A ladder of bounds on the lowest ¹A′, ³A′ and ³A″ levels of LiHeH⁴⁺ (isosceles triangle with apex angle 75°, R = 1.25 bohr)

Two electrons move in the continuum around fixed nuclei: Li and He are each a distance R from H, at an angle of 75°, where R = 1.25. In atomic units Ĥ = h₁ + h₂ + 1/r₁₂, with h = −∇²/2 − 3/r_Li − 1/r_H − 2/r_He. Energies omit the nuclear repulsion, 2/1.25 + 3/1.25 + 6/1.522 ≈ 7.942. The point group is Cs, with Li at (0.66, 0, 0), H at (−0.33, −0.77, 0) and He at (−0.82, 0.38, 0). In each of the sectors ¹A′ (totally symmetric), ³A′ and ³A″ (transforming like z), the levels are E₀ ≤ E₁ ≤ …, with each multiplet counted once. Enclose E₀.

Bounds are rounded outwards (lower ones and ρ down, upper ones up). Percentage gaps come from the printed numbers.

The simplest bound unites the centres. With the hydrogen-like g_A = −∇²/2 − 6/r_A, h = (1/2)g_Li + (1/6)g_H + (1/3)g_He, so dropping the repulsion and filling each g's shells gives at least −36 for singlets (1s²) and −22.5 for triplets (1s 2s). The states of h below −1.44 are counted by the eigenvalues above 1 of its Birman–Schwinger kernel. Expanding that in 1518 Sturmians, with a bound on the rest, shows that eigenvalue number 14 is at most 0.953, so there are only 13: 9×a′ + 4×a″. Gaussian orbitals |i⟩ approximate those, and 7×a′ + 3×a″ more allow for correlation. Bounds on their residuals prove h ≥ Σ eᵢ|i⟩⟨i| − 1.44(1 − P), where P projects on all 23. These are the main ones used below, with their radius about the centre of charge, their mean inverse distance from each kind of centre (which shows where they sit) and their e:

orbital | √⟨r²⟩ | ⟨1/r_Li⟩ | ⟨1/r_H⟩ | ⟨1/r_He⟩ | e
1a′ | 0.820 | 2.89 | 0.86 | 0.73 | −6.688
2a′ | 1.07 | 0.93 | 0.93 | 1.96 | −4.720
3a′ | 1.27 | 0.86 | 1.37 | 0.86 | −3.391
1a″ | 1.40 | 0.86 | 0.73 | 0.70 | −2.963
4a′ | 1.9 | 0.84 | 0.58 | 0.54 | −2.474
5a′ | 1.6 | 0.89 | 0.63 | 0.89 | −2.419
2a″ | 2.0 | 0.63 | 0.56 | 0.65 | −1.959
3a″ | 2.2 | 0.53 | 0.57 | 0.50 | −1.755
4a″ | 3.0 | 0.46 | 0.42 | 0.41 | −1.515

¹A′ has 16·17/2 (a′⊗a′) + 7·8/2 (a″⊗a″) = 164 configurations. ³A′ has 16·15/2 (a′⊗a′) + 7·6/2 (a″⊗a″) = 141 configurations. ³A″ has 16·7 (a′⊗a″) = 112 configurations. Without repulsion a configuration has its bare energy, the sum of its e. A state with an electron outside P is only known to lie above −6.688 − 1.44 = −8.128, a ceiling on every bound from these orbitals. Bazley's projection restores part of the repulsion: by Cauchy–Schwarz, 1/r₁₂ is at least the operator that is (Q r₁₂ Q)⁻¹ on a set Q of configurations and 0 elsewhere, so that replacement lowers every level.

Alone in Q, a configuration is lifted by 1/⟨r₁₂⟩, which is less than its true ⟨1/r₁₂⟩, while the others stay at their bare energies. The lowest few are:

sector | configuration | bare | ⟨r₁₂⟩ | bare + 1/⟨r₁₂⟩ | ⟨1/r₁₂⟩
¹A′ | (1a′)² | −6.688 − 6.688 = −13.376 | 0.7710 | −12.08 | 1.79
¹A′ | 1a′ 2a′ | −6.688 − 4.720 = −11.408 | 1.385 | −10.69 | 0.974
¹A′ | 1a′ 3a′ | −6.688 − 3.391 = −10.079 | 1.388 | −9.36 | 0.921
¹A′ | (2a′)² | −4.720 − 4.720 = −9.440 | 1.109 | −8.54 | 1.25
³A′ | 1a′ 2a′ | −6.688 − 4.720 = −11.408 | 1.553 | −10.76 | 0.721
³A′ | 1a′ 3a′ | −6.688 − 3.391 = −10.079 | 1.506 | −9.41 | 0.768
³A′ | 1a′ 4a′ | −6.688 − 2.474 = −9.162 | 1.736 | −8.59 | 0.698
³A′ | 1a′ 5a′ | −6.688 − 2.419 = −9.107 | 1.680 | −8.51 | 0.713
³A″ | 1a′ 1a″ | −6.688 − 2.963 = −9.651 | 1.525 | −9.00 | 0.772
³A″ | 1a′ 2a″ | −6.688 − 1.959 = −8.647 | 2.029 | −8.15 | 0.593
³A″ | 1a′ 3a″ | −6.688 − 1.755 = −8.443 | 2.194 | −7.99 | 0.526
³A″ | 1a′ 4a″ | −6.688 − 1.515 = −8.203 | 2.828 | −7.85 | 0.436

With Q made of all configurations of the lowest orbitals (20 s in all), each sector's first two levels are bounded as follows:

orbitals | size of Q in ¹A′ | E₀ ≥ | E₁ ≥ | size of Q in ³A′ | E₀ ≥ | E₁ ≥ | size of Q in ³A″ | E₀ ≥ | E₁ ≥
1 | 1 | −12.079 | −11.408 | 0 | −11.408 | −10.079 | 0 | −9.651 | −8.647
2 | 3 | −12.048 | −10.619 | 1 | −10.765 | −10.079 | 0 | −9.651 | −8.647
3 | 6 | −12.042 | −10.615 | 3 | −10.764 | −9.414 | 0 | −9.651 | −8.647
4 | 7 | −12.039 | −10.614 | 3 | −10.764 | −9.414 | 3 | −8.995 | −8.647
6 | 16 | −12.008 | −10.589 | 10 | −10.745 | −9.407 | 5 | −8.989 | −8.647
9 | 31 | −12.000 | −10.573 | 22 | −10.738 | −9.399 | 14 | −8.981 | −8.443
13 | 55 | −11.998 | −10.572 | 42 | −10.738 | −9.386 | 36 | −8.966 | −8.137
18 | 106 | −11.949 | −10.542 | 88 | −10.720 | −9.374 | 65 | −8.958 | ceiling
23 | 164 | −11.889 | −10.502 | 141 | −10.711 | −9.352 | 112 | −8.935 | ceiling

For a normalized ψ of K symmetrized correlated Gaussians, λ = ⟨Ĥ⟩ is an upper bound and r = (Ĥ − λ)ψ is the residual. If λ < ρ ≤ E₁, then (Ĥ − E₀)(Ĥ − ρ) ≥ 0, which gives Temple's E₀ ≥ λ − ‖r‖²/(ρ − λ). Even with half its kinetic energy, h is certified to stay above −12. So with T the electrons' kinetic energy and any s > 0, Ĥ + c ≥ (T + s)/2 for c = 24 + s/2. Dividing the product by Ĥ + c discounts the residual's short wavelengths, and gives the weighted bound E₀ ≥ λ − μ(ρ + c)/(ρ − λ) for a certified μ ≥ 2⟨r|(T + s)⁻¹|r⟩. Both norms are rounded up far enough to cover the rounding of λ.

¹A′ has ρ = −10.502, s = 5 and c = 26.5:

K | λ | ‖r‖² | μ | Temple's bound | weighted bound | seconds
4 | −11.631 | 25.5 | 0.232 | −34.3 | −14.919 | 0.2
8 | −11.728 | 17.8 | 0.0959 | −26.3 | −12.980 | 0.5
16 | −11.765 | 11.5 | 0.0246 | −20.88 | −12.077 | 1.0
32 | −11.7746 | 5.23 | 0.00447 | −15.89 | −11.8308 | 2.0
64 | −11.77626 | 2.01 | 0.000597 | −13.36 | −11.78376 | 5.4
128 | −11.776476 | 0.958 | 7.01×10⁻⁵ | −12.529 | −11.777356 | 16
256 | −11.776500 | 0.348 | 8.21×10⁻⁶ | −12.050 | −11.776604 | 57

In the last row ρ − λ = 1.274500, so the weighted bound subtracts 8.21×10⁻⁶·15.998/1.274500 ≤ 0.000104.

³A′ has ρ = −9.352, s = 5 and c = 26.5:

K | λ | ‖r‖² | μ | Temple's bound | weighted bound | seconds
4 | −10.580 | 21.6 | 0.195 | −28.2 | −13.304 | 0.2
8 | −10.648 | 17.2 | 0.0974 | −24.0 | −11.937 | 0.4
16 | −10.689 | 8.81 | 0.0232 | −17.28 | −10.987 | 0.9
32 | −10.6985 | 5.46 | 0.00543 | −14.76 | −10.7677 | 1.9
64 | −10.70072 | 1.81 | 0.000607 | −12.05 | −10.70844 | 5.3
128 | −10.700951 | 0.829 | 7.80×10⁻⁵ | −11.316 | −10.701943 | 16
256 | −10.700978 | 0.379 | 1.06×10⁻⁵ | −10.982 | −10.701113 | 52

In the last row ρ − λ = 1.348978, so the weighted bound subtracts 1.06×10⁻⁵·17.148/1.348978 ≤ 0.000135.

³A″ has ρ = −8.128, s = 5 and c = 26.5:

K | λ | ‖r‖² | μ | Temple's bound | weighted bound | seconds
4 | −8.836 | 15.6 | 0.113 | −30.9 | −11.769 | 0.3
8 | −8.892 | 10.2 | 0.0462 | −22.3 | −10.003 | 0.6
16 | −8.914 | 5.26 | 0.0121 | −15.61 | −9.197 | 1.3
32 | −8.9193 | 2.97 | 0.00285 | −12.68 | −8.9855 | 2.9
64 | −8.9204 | 1.50 | 0.000572 | −10.82 | −8.9337 | 6.4
128 | −8.92070 | 0.589 | 0.000134 | −9.664 | −8.92381 | 22
256 | −8.920747 | 0.428 | 3.48×10⁻⁵ | −9.461 | −8.921554 | 80

In the last row ρ − λ = 0.792747, so the weighted bound subtracts 3.48×10⁻⁵·18.372/0.792747 ≤ 0.000807.

Here are the lower bounds together. In brackets is each one's gap to the best upper bound, relative to the ionization energy (the ion's ground energy, from a separate trial function, less this level's upper bound: −6.686 + 11.776 = 5.090 for ¹A′, −6.686 + 10.700 = 4.014 for ³A′, −6.686 + 8.920 = 2.234 for ³A″).

method | ¹A′ | ³A′ | ³A″
united centres | −36 (476%) | −22.5 (294%) | −22.5 (608%)
bare | −13.376 (31%) | −11.408 (18%) | −9.651 (33%)
Bazley, one configuration | −12.079 (5.9%) | −10.765 (1.6%) | −8.996 (3.4%)
Bazley, 23 orbitals | −11.889 (2.2%) | −10.711 (0.25%) | −8.935 (0.64%)
Temple | −12.050 (5.4%) | −10.982 (7.0%) | −9.461 (24%)
weighted | −11.776604 (0.0020%) | −10.701113 (0.0034%) | −8.921554 (0.036%)
E₀ ∈ | [−11.776604, −11.776500] | [−10.701113, −10.700978] | [−8.921554, −8.920747]

³A′ − ¹A′ is in [1.075387, 1.075626], and the first row whose bound on ³A′ proves that order is "bare". ³A″ − ¹A′ is in [2.854946, 2.855857], and the first row whose bound on ³A″ proves that order is "bare". Adding at least 7.942 for the centres puts ¹A′ above −3.835, at least 3.387 above separated ground-state Li⁺ + He²⁺ + H⁺ (at most −(3 − 5/16)² ≤ −7.222, by a screened 1s² trial function). Adding at least 7.942 for the centres puts ³A′ above −2.760, at least 3.740 above separated ground-state Li²⁺ + He⁺ + H⁺ (−9/2 − 2 = −6.5). The lowest triplet is ³A′, as the same methods give ³A″ ≥ −8.921554. The last trial functions have these means, which are not bounds (Σ runs over the electrons, and equivalent centres are averaged):

state | kinetic energy | r₁₂ | 1/r₁₂ | Σ1/r_Li | Σ1/r_H | Σ1/r_He
¹A′ | 6.756 | 0.982 | 1.392 | 4.935 | 1.792 | 1.664
³A′ | 7.089 | 1.62 | 0.687 | 3.768 | 1.757 | 2.709
³A″ | 5.597 | 1.71 | 0.685 | 3.599 | 1.556 | 1.426